Bound states of a network with eight attractive vertices and one lead

The wires are CF, FH, FI, GH, IL of length 1; BC, CD, EK, IK of length 2; AB, CE, DG, HJ of length 3. A half-infinite lead starts at E. A continuous ψ has the energy ∫ψ′² + Σαψ(vertex)², with α = −1 at B, C, D, E, G, I, J and K; α = 0 at H; α = 2 at A, F and L. Count the levels λ = −κ² below the continuum, and bound them.

Bounds on λ and κ are rounded outwards (lower ones down, upper ones up), and for the supersolution κ coth κℓ is rounded down and κ/sinh κℓ up. Percentages and factors come from the printed bounds, and are rounded up.

For given vertex values, named after the vertices, the least energy is approached with ψ linear on the wires and nearly constant on the leads:

7A²/3 − B²/6 + 4C²/3 − D²/6 − E²/6 + 5F² + G²/3 + 7H²/3 + 3I²/2 − 2J²/3 + 3L² − 2AB/3 − BC − CD − 2CE/3 − 2CF − 2DG/3 − EK − 2FH − 2FI − 2GH − 2HJ/3 − IK − 2IL
= (7/3)(A − B/7)² − (3/14)(B + 7C/3)² − (2/3)(J + H/2)² + 3(L − I/3)² − (1/6)(D + 3C + 2G)² − (1/6)(E + 2C + 3K)² + (G + C − H)² + (3/2)(H + 2C/3 − 2F/3)² + 3(C − F/9 + K/3)² + (116/27)(F − 27I/116 + 3K/116)² + (325/348)(I − 33K/65)² + (12/13)K².

With four negative squares, there are exactly four negative levels.

Cutting every wire at its midpoint lowers all levels, and forcing ψ = 0 at a vertex's neighbours raises the lowest. Either way, each attractive vertex is left at the centre of a star, whose κ solves one equation.

vertex | cut star | pinned star
B, D | κ[tanh(κ) + tanh(3κ/2)] = 1, κ ≤ 0.714 | κ[coth(2κ) + coth(3κ)] = 1, κ ≥ 0.323
C | κ[tanh(κ/2) + 2 tanh(κ) + tanh(3κ/2)] = 1, κ ≤ 0.53 | unbound: Σ1/ℓ = 7/3 ≥ 1
E | κ[1 + tanh(κ) + tanh(3κ/2)] = 1, κ ≤ 0.484 | κ[1 + coth(2κ) + coth(3κ)] = 1, κ ≥ 0.136
G | κ[tanh(κ/2) + tanh(3κ/2)] = 1, κ ≤ 0.816 | unbound: Σ1/ℓ = 4/3 ≥ 1
I | κ[2 tanh(κ/2) + tanh(κ)] = 1, κ ≤ 0.745 | unbound: Σ1/ℓ = 5/2 ≥ 1
J | κ[tanh(3κ/2)] = 1, κ ≤ 1.082 | κ[coth(3κ)] = 1, κ ≥ 0.994
K | κ[2 tanh(κ)] = 1, κ ≤ 0.772 | unbound: Σ1/ℓ = 1 ≥ 1

So −1.18 ≤ λ₁ ≤ −0.988.

For given vertex values, the least energy plus κ²∫ψ² is a quadratic form. Its matrix Q has the diagonal α + κ×(leads) + Σκ coth κℓ and the off-diagonals −κ/sinh κℓ. At κ = 1, (κ coth κℓ, κ/sinh κℓ) is (1.313, 0.851) for ℓ = 1; (1.037, 0.276) for ℓ = 2; (1.004, 0.100) for ℓ = 3. Rounded down and applied to (1, 1, 1, 1, 1, 1, 3, 4, 1, 100, 1, 1), Q gives

A: 3.004×1 − 0.100×1 = 2.904
B: 1.041×1 − 0.100×1 − 0.276×1 = 0.665
C: 3.391×1 − 0.276×(1 + 1) − 0.100×1 − 0.851×1 = 1.888
D: 1.041×1 − 0.276×1 − 0.100×3 = 0.465
E: 2.041×1 − 0.100×1 − 0.276×1 = 1.665
F: 5.939×1 − 0.851×(1 + 4 + 1) = 0.833
G: 1.317×3 − 0.100×1 − 0.851×4 = 0.447
H: 3.630×4 − 0.851×(1 + 3) − 0.100×100 = 1.116
I: 2.663×1 − 0.851×(1 + 1) − 0.276×1 = 0.685
J: 0.004×100 − 0.100×4 = 0
K: 1.074×1 − 0.276×(1 + 1) = 0.522
L: 3.313×1 − 0.851×1 = 2.462

Such a positive vector with no negative row (a supersolution) makes Q positive semidefinite, so λ₁ ≥ −1. In general Q has one negative pivot for each level below −κ². Take the pivots from A to L.

At κ = 0.999 they are 3.00, 1.04, 3.32, 1.02, 2.04, 5.71, 1.31, 2.95, 2.53, 0.00059, 1.00, 3.01, and at 0.998 the negative one is J's −0.00040, so −0.9981 ≤ λ₁ ≤ −0.9960.
At κ = 0.572 they are 2.61, 0.294, 1.56, 0.206, 0.840, 4.40, 0.478, 0.505, 1.49, −0.492, 0.041, 0.383, and at 0.571 the negative ones are J's −0.50 and L's −0.36, so −0.3272 ≤ λ₂ ≤ −0.3260.
At κ = 0.519 they are 2.57, 0.215, 1.17, 0.084, 0.628, 2.63, −0.533, 5.90, 1.73, −0.442, 0.020, 0.208, and at 0.518 the negative ones are G's −0.64, J's −0.44 and L's −0.28, so −0.2694 ≤ λ₃ ≤ −0.2683.
At κ = 0.417 they are 2.49, 0.075, −0.881, 0.329, 0.543, 5.49, 0.298, −0.321, 1.54, −0.299, 0.077, 1.57, and at 0.416 the negative ones are C's −0.93, H's −0.42, J's −0.35 and K's −0.038, so −0.17389 ≤ λ₄ ≤ −0.17305.

Against those upper bounds, κ² of the deepest cut stars overstates the binding energies by at most 18%, a factor of 2.1, a factor of 2.3 and a factor of 3.3, and the supersolution, with κ set just above the numerical ground state's, overstates the first by at most 0.41%.